Weighted Anderson clusters for a spin-(3/2, ½, 5/2) Heisenberg strip with three sites and three squares per cell

Each cell n ∈ ℤ has spins aₙ, bₙ and cₙ of lengths 3/2, ½ and 5/2 (ħ = 1), and

H = Σₙ [aₙ·bₙ + 0.5 (aₙ·aₙ₊₁ + bₙ·bₙ₊₁ + bₙ·cₙ + cₙ·aₙ₊₁)].

Bound the ground-state energy per cell, e, by sharing each coupling among its copies in a finite cluster, equally and then optimally.

Gaps and percentage ranges come from the printed, rounded bounds, and the ranges are rounded outwards (lower ends down, upper ends up). A tiny safety margin can put a bound just below a level that is a round number.

If the translates of K add up to H, then e is at least K's lowest level. All bounds are verified and rounded outwards. On the consecutive sites a₁, b₁, c₁, a₂, b₂, c₂ (written a₁…c₂), equal shares give

K = (1/2) (a₁·b₁ + a₂·b₂ + a₁·a₂ + b₁·b₂ + c₁·a₂) + (1/4) (b₁·c₁ + b₂·c₂).

The lowest sectors of K begin at −5.5243 for total spin 0 (14 multiplets), −5.500 for 1 (38), −5.447 for 2 (53) and −5.359 for 3 (57). So e ≥ −5.525.

The lowest multiplet has ⟨a₁·b₁⟩ = −1.02 and ⟨a₂·b₂⟩ = −0.83; ⟨b₁·c₁⟩ = −1.41 and ⟨b₂·c₂⟩ = −1.61. To first order, moving part of a positive coupling to a copy with a higher mean raises the level, though the joint optimum need not follow this for every copy. Optimizing and rounding gives

K = a₂·b₂ + 0.5 a₁·a₂ + 0.5 b₁·b₂ + 0.5 b₂·c₂ + 0.5 c₁·a₂.

The lowest sectors of K begin at −5.50000 for total spin 0, −5.468 for 1, −5.402 for 2 and −5.294 for 3. So e ≥ −5.50001.

Matrix-product states of bond dimension χ give e ≤ −4.979 (χ = 2), −5.152 (χ = 4), −5.185 (χ = 8), −5.193 (χ = 16) and −5.196 (χ = 32 to 48). For 7 of the 8 clusters tried, picked by their results, the table has the lower bound with equal shares, that level's total spin, and the bound with optimized shares. A gap is the distance to −5.196 as a fraction of |e| ≈ 5.196.

cluster | spins | states | equal shares | total spin | gap | optimized | gap | time
a₁…b₂ | 5 | 384 | −5.5 | 5/2 | 5.9% | −5.5 | 5.9% | 0.02 s
a₁…c₂ | 6 | 2304 | −5.525 | 0 | 6.3% | −5.50001 | 5.9% | 0.08 s
b₁…a₃ | 6 | 2304 | −5.600 | 0 | 7.8% | −5.50001 | 5.9% | 0.07 s
c₁…b₃ | 6 | 2304 | −5.525 | 0 | 6.3% | −5.50001 | 5.9% | 0.07 s
b₁…b₃ | 7 | 4608 | −5.513 | ½ | 6.1% | −5.461 | 5.1% | 0.2 s
a₁…a₃ | 7 | 9216 | −5.422 | 3/2 | 4.3% | −5.339 | 2.8% | 0.4 s
a₁…b₃ | 8 | 18432 | −5.402 | 1 | 4.0% | −5.330 | 2.6% | 1 s

So −5.330 ≤ e ≤ −5.196. The lower bound comes from the row a₁…b₃, by a separate certificate that is not printed. On b₁…b₃ optimizing gains 0.052. With the rest kept equal, reweighting aₙ·bₙ alone recovers 18% of the unrounded gain; bₙ·bₙ₊₁, bₙ·cₙ and cₙ·aₙ₊₁ alone, 81% (separate gains need not add up).

On a₁…b₃, the rounded shares below, listed from left to right, prove e ≥ −5.331. This cluster's −5.330 in the table above uses the shares before rounding. At the optimum, some state of the lowest level gives all copies of a term one mean. The means are uncertified.

term | copies' means at equal shares | new shares | common mean at the optimum | trial state
aₙ·bₙ | −0.98, −0.83, −1.02 | 0.1, 0.85, 0.05 | −0.932 | −0.922
aₙ·aₙ₊₁ | −2.68, −2.30 | 0.24, 0.26 | −2.403 | −2.266
bₙ·bₙ₊₁ | −0.25, −0.30 | 0.28, 0.22 | −0.266 | −0.244
bₙ·cₙ | −1.49, −1.56 | 0.11, 0.39 | −1.506 | −1.477
cₙ·aₙ₊₁ | −4.50, −4.76 | 0.45, 0.05 | −4.623 | −4.561

The classical energy is −4.5, so fluctuations deepen it by 15.4 to 18.5%. Linear spin-wave theory gives −5.1694, above [−5.330, −5.196].

With coupling J on aₙ·aₙ₊₁, bₙ·bₙ₊₁, bₙ·cₙ and cₙ·aₙ₊₁, the cluster a₁…c₂ has these rounded best shares. The upper bounds use χ ≤ 16.

J | equal-share bound | shares of aₙ·bₙ | bₙ·cₙ | e ≥ | e ≤
0.25 | −3.263 | 0.5, 0.5 | 0.25, 0 | −3.250 | −3.099
0.75 | −7.842 | 0.5, 0.5 | 0.75, 0 | −7.811 | −7.348
1 | −10.179 | 0.5, 0.5 | 1, 0 | −10.142 | −9.526
1.5 | −14.876 | 0.5, 0.5 | 1.5, 0 | −14.829 | −13.908